A ground-state bootstrap for the XZ chain with off-diagonal exchange in a field

Each site n ∈ ℤ has a spin ½, with Pauli matrices Xₙ, Yₙ, Zₙ, and

H = Σₙ [−XₙXₙ₊₁ + 1.5 (XₙZₙ₊₁ + ZₙXₙ₊₁) + 0.25 ZₙZₙ₊₁ − 0.5 Zₙ].

Without a trial state, bound ⟨ZₙZₙ₊₁⟩ and the energy per site, e, in every translation-invariant ground state.

Bounds are rounded outwards (lower ones down, upper ones up). Widths and percentages come from the printed bounds.

A ground state is stationary and no local operator A can lower its energy, so ⟨[H, A]⟩ = 0 and ⟨A†[H, A]⟩ ≥ 0. Here

[H, Xₙ] = 2i(−0.5Yₙ + 1.5Xₙ₋₁Yₙ + 0.25Zₙ₋₁Yₙ + 1.5YₙXₙ₊₁ + 0.25YₙZₙ₊₁),
[H, Yₙ] = 2i(0.5Xₙ − 1.5Xₙ₋₁Xₙ − Xₙ₋₁Zₙ − 0.25Zₙ₋₁Xₙ + 1.5Zₙ₋₁Zₙ − 1.5XₙXₙ₊₁ − 0.25XₙZₙ₊₁ − ZₙXₙ₊₁ + 1.5ZₙZₙ₊₁),
[H, Zₙ] = 2i(Xₙ₋₁Yₙ − 1.5Zₙ₋₁Yₙ + YₙXₙ₊₁ − 1.5YₙZₙ₊₁).

A semidefinite program over locally translation-invariant density matrices on three spins gives only ⟨ZₙZₙ₊₁⟩ ≥ −1. Each line adds one equation, or the real part of one inequality, rescaled and with its strings translated to the origin. It was picked for its gain and brevity, from up to 12 violated ones tried at that step. Its value at the previous optimum and the program's new bound follow. Any last steps that gained almost nothing are left out.
- A = Y₁: ⟨2X₁ − 12X₁X₂ − 5X₁Z₂ − 5Z₁X₂ + 12Z₁Z₂⟩ = 0 (was −12.00), and now ⟨ZₙZₙ₊₁⟩ ≥ −0.759.
- A = 2X₂ + 2Z₂ − iX₁Y₂: ⟨6Z₁ + 44X₁X₂ − 39X₁Z₂ − 33Z₁X₂ + 19Z₁Z₂ − 20X₁X₃ + 10X₁Z₃⟩ ≥ 20 (was −26.32), and now ⟨ZₙZₙ₊₁⟩ ≥ −0.615.

Starting afresh from ⟨ZₙZₙ₊₁⟩ ≤ 1:
- A = X₂ − 2Z₂ − iZ₁Y₂: ⟨2X₁ + 4Z₁ + 8X₁X₂ − 15X₁Z₂ − 21Z₁X₂ − 14Z₁Z₂ + 2Z₁X₃ − 13Z₁Z₃⟩ ≥ 13 (was −27.00), and now ⟨ZₙZₙ₊₁⟩ ≤ 0.406.
- A = 2Z₂ − iX₁Y₂ + iZ₁Y₂: ⟨2X₁ + 6Z₁ + 48X₁X₂ − 43X₁Z₂ − 53Z₁X₂ − 4Z₁Z₂ − 16X₁X₃ + 24X₁Z₃ + 16Z₁X₃ − 24Z₁Z₃⟩ ≥ 40 (was 35.75), and now ⟨ZₙZₙ₊₁⟩ ≤ 0.355.
- A = Y₁Z₂: ⟨X₁ − 6Z₁ − 2X₁Z₂ + 6X₁X₂Z₃ + 4X₁Z₂Z₃ − 4Y₁Y₂X₃ + 6Y₁Y₂Z₃ + Z₁X₂Z₃ − 6Z₁Z₂Z₃⟩ = 0 (was −3.02), and now ⟨ZₙZₙ₊₁⟩ ≤ 0.336.
- A = Y₁: ⟨2X₁ − 12X₁X₂ − 5X₁Z₂ − 5Z₁X₂ + 12Z₁Z₂⟩ = 0 (was 2.54), and now ⟨ZₙZₙ₊₁⟩ ≤ 0.328.

Starting afresh from e ≤ 2.470:
- A = 2Y₂ + 2iX₁X₂ + iX₁Z₂: ⟨6X₁ + 13Z₁ + 32X₁X₂ − 57X₁Z₂ − 26Y₁Y₂ − 53Z₁X₂ − 9Z₁Z₂ − 32X₁X₃ + 8X₁Z₃⟩ ≥ 32 (was −119.16), and now e ≤ 0.238.
- A = X₁ − 2Z₂ − iZ₁Y₂: ⟨2Z₁ + 19X₁X₂ − 12X₁Z₂ + 12Y₁Y₂ − 24Z₁X₂ − 2Z₁Z₂ + 8Z₁X₃ − 12Z₁Z₃⟩ ≥ 12 (was −15.91), and now e ≤ 0.006.
- A = 2X₁Z₂ − 2Y₁Y₂ + Z₁X₂: ⟨12X₁ − 13Z₁ − 38X₁X₂ + 48X₁Z₂ + 30Z₁X₂ + 17Z₁Z₂ − 36X₁X₃ + 6X₁Z₃ + 12Z₁X₃ − 36Z₁Z₃⟩ ≤ 0 (was 71.64), and now e ≤ −0.516.

The state may be averaged over complex conjugation and over the Pauli strings that commute with H, which settles many equations. With the remaining ones that fit the window (for single strings A within it), and the inequalities of all A on k adjacent spins, the bounds are as follows. Widths are those of e, relative to the estimate |e| ≈ 2.46094 from the trial state below.

spins | k | equations | ⟨ZₙZₙ₊₁⟩ | e | width / |e| | time
3 | 2 | 5 | −0.532 to 0.225 | −2.511 to −1.145 | 56% | 0.1 s
4 | 3 | 22 | −0.357 to 0.165 | −2.500 to −1.667 | 34% | 0.6 s
5 | 3 | 92 | −0.249 to 0.156 | −2.46373 to −1.806 | 27% | 2 s
6 | 3 | 376 | −0.186 to 0.148 | −2.46373 to −1.859 | 25% | 28 s

A matrix-product state of bond dimension 16 has ⟨ZₙZₙ₊₁⟩ = 0.1441 and proves e ≤ −2.46094. On five spins:

conditions | ⟨ZₙZₙ₊₁⟩
equations only | −0.504 to 0.474
equations, k = 1 | −0.504 to 0.258
equations, k = 2 | −0.364 to 0.167
equations, k = 3 | −0.249 to 0.156
e ≤ −2.46094 only | 0.073 to 0.186
equations, k = 3, e ≤ −2.46094 | 0.128 to 0.146

The interval from commutators, of width 0.405, is 3.6 times wider than the one from the trial energy, of width 0.113. On five spins positivity alone gives e ≥ −2.46490, and commutators raise that to −2.46373, closing about 30% of its gap to −2.46094. Without a trial state, the best bounds are −0.186 ≤ ⟨ZₙZₙ₊₁⟩ ≤ 0.148 and −2.46373 ≤ e ≤ −1.859. They come from the first table's row for six spins. The programs' certificates are not printed.